Gap of an XYZ ferromagnet at its factorizing field on the rectangular lattice

Spins ½ sit on the rectangular lattice (each site has 2 horizontal bonds and 2 vertical bonds). H sums a term h over the bonds: P + (2/3)Q on horizontal bonds and P + Q on vertical bonds, where P projects on |↑↑⟩ − 2|↓↓⟩ and Q on the singlet. Bound the least nonzero level Δ in the limit of large tori.

All bounds are rounded outwards (lower ones down, upper ones up). The percentage width comes from the printed bounds.

In Pauli matrices, h = 5/12 − (11/30)XX′ + (1/30)YY′ + (1/12)ZZ′ − (3/20)(Z + Z′) on horizontal bonds and h = 1/2 − (9/20)XX′ − (1/20)YY′ − (3/20)(Z + Z′) on vertical bonds. The two uniform products of |↑⟩ ± (√2/2)|↓⟩ have zero energy, and overlap by 1/3 per site.

Upper bounds. Call one ground state's spin 0 and the orthogonal spin 1. Then h on horizontal bonds gives 01 the energy 11/15 and 11 the energy 1/5, with amplitude 1/15 for 01 ↔ 10 and −√2/5 for 01 ↔ 11; h on vertical bonds gives 01 the energy 9/10 and 11 the energy 1/5, with amplitude −1/10 for 01 ↔ 10 and −√2/5 for 01 ↔ 11. Waves of a few flips become orthogonal to both ground states on large tori. One flip spread evenly over all sites costs 2 × 4/5 + 2 × 4/5 = 16/5. The normalized uniform waves of one flip, two on horizontal bonds and two on vertical bonds have the matrix [[16/5,−2√2/5,−2√2/5], [−2√2/5,79/15,0], [−2√2/5,0,74/15]], whose lowest level gives Δ ≤ 2.91. The best one-flip Bloch wave found gives Δ ≤ 2.94. Bloch waves of all configurations within 1, 2 moves of one flip (3, 13 per cell, 0.02 s) give 2.79, 2.78, and 92.1% of the best one's weight is on single flips. Allowing up to 5 moves gains nothing in the first 3 digits.

Lower bounds come from H² ≥ γH. In H², products of disjoint bonds are ≥ 0, and adjacent ones obey {h,h′} ≥ −c(h + h′), with c set by the worse parity sector of three spins:
horizontal then horizontal, on ↓↑↑, ↑↓↑, ↑↑↓, ↓↓↓: h + h′ = [[8,−5,0,−6], [−5,10,−5,0], [0,−5,8,−6], [−6,0,−6,24]]/15, {h,h′} = [[30,−40,61,−102], [−40,50,−40,60], [61,−40,30,−102], [−102,60,−102,288]]/225, c = 31/120
horizontal then vertical, on ↑↑↑, ↓↓↑, ↓↑↓, ↑↓↓: h + h′ = [[12,−12,0,−12], [−12,39,−15,0], [0,−15,25,−10], [−12,0,−10,34]]/30, {h,h′} = [[12,−42,50,−32], [−42,120,−85,49], [50,−85,50,−65], [−32,49,−65,80]]/150, c = 0.2876 ≤ 0.288
vertical then vertical, on ↑↑↑, ↓↓↑, ↓↑↓, ↑↓↓: h + h′ = [[4,−4,0,−4], [−4,13,−5,0], [0,−5,10,−5], [−4,0,−5,13]]/10, {h,h′} = [[8,−28,40,−28], [−28,80,−65,41], [40,−65,50,−65], [−28,41,−65,80]]/100, c = 3/10
Also (2/3)h ≤ h² ≤ h on horizontal bonds and h² = h on vertical bonds. So the weakest bonds, the horizontal ones, are left with γ = 2/3 − 4 × 0.288 − 2 × 31/120 ≈ −1.0, which proves nothing.

Knabe's argument squares the star of bonds at each site, which counts each adjacent pair once and each h² twice. The star of 4 has gap ≥ 0.664 (a root of 6750x³ − 33075x² + 44640x − 17044). Then each bond is left with γ = 0.664 + 0.664 − 1, and Δ ≥ 0.328.
The squares of bonds have gap 16/15. Square each instead, correct the count of h², and pay c for the adjacent pairs left over. Then the weakest bonds, the vertical ones, are left with γ = 2 × 16/15 − 1 − 2 × 0.3, and Δ ≥ 8/15.

A semidefinite program instead splits H² − γH, sharing out its nearby products and each P and Q among clusters so that every cluster's operator is ≥ 0:
clusters added | shapes so far | unknown weights | Δ ≥ | seconds
three connected sites | 3 | 8 | fails (≈ −0.76) | 0.01
a site with its neighbours and all their mutual bonds | 4 | 15 | 0.468 | 0.03
loops of 4 sites | 5 | 22 | 1.02 | 0.04
all connected sets of 4 | 13 | 76 | 1.02 | 0.09
all connected sets of 5 | 33 | 324 | 1.27 | 0.4
two loops with a common bond, up to 7 sites | 35 | 352 | 1.71 | 0.5
Without the products of disjoint bonds, the last row would give 0.468.

So 1.71 ≤ Δ ≤ 2.78, a width of 38% of the upper bound.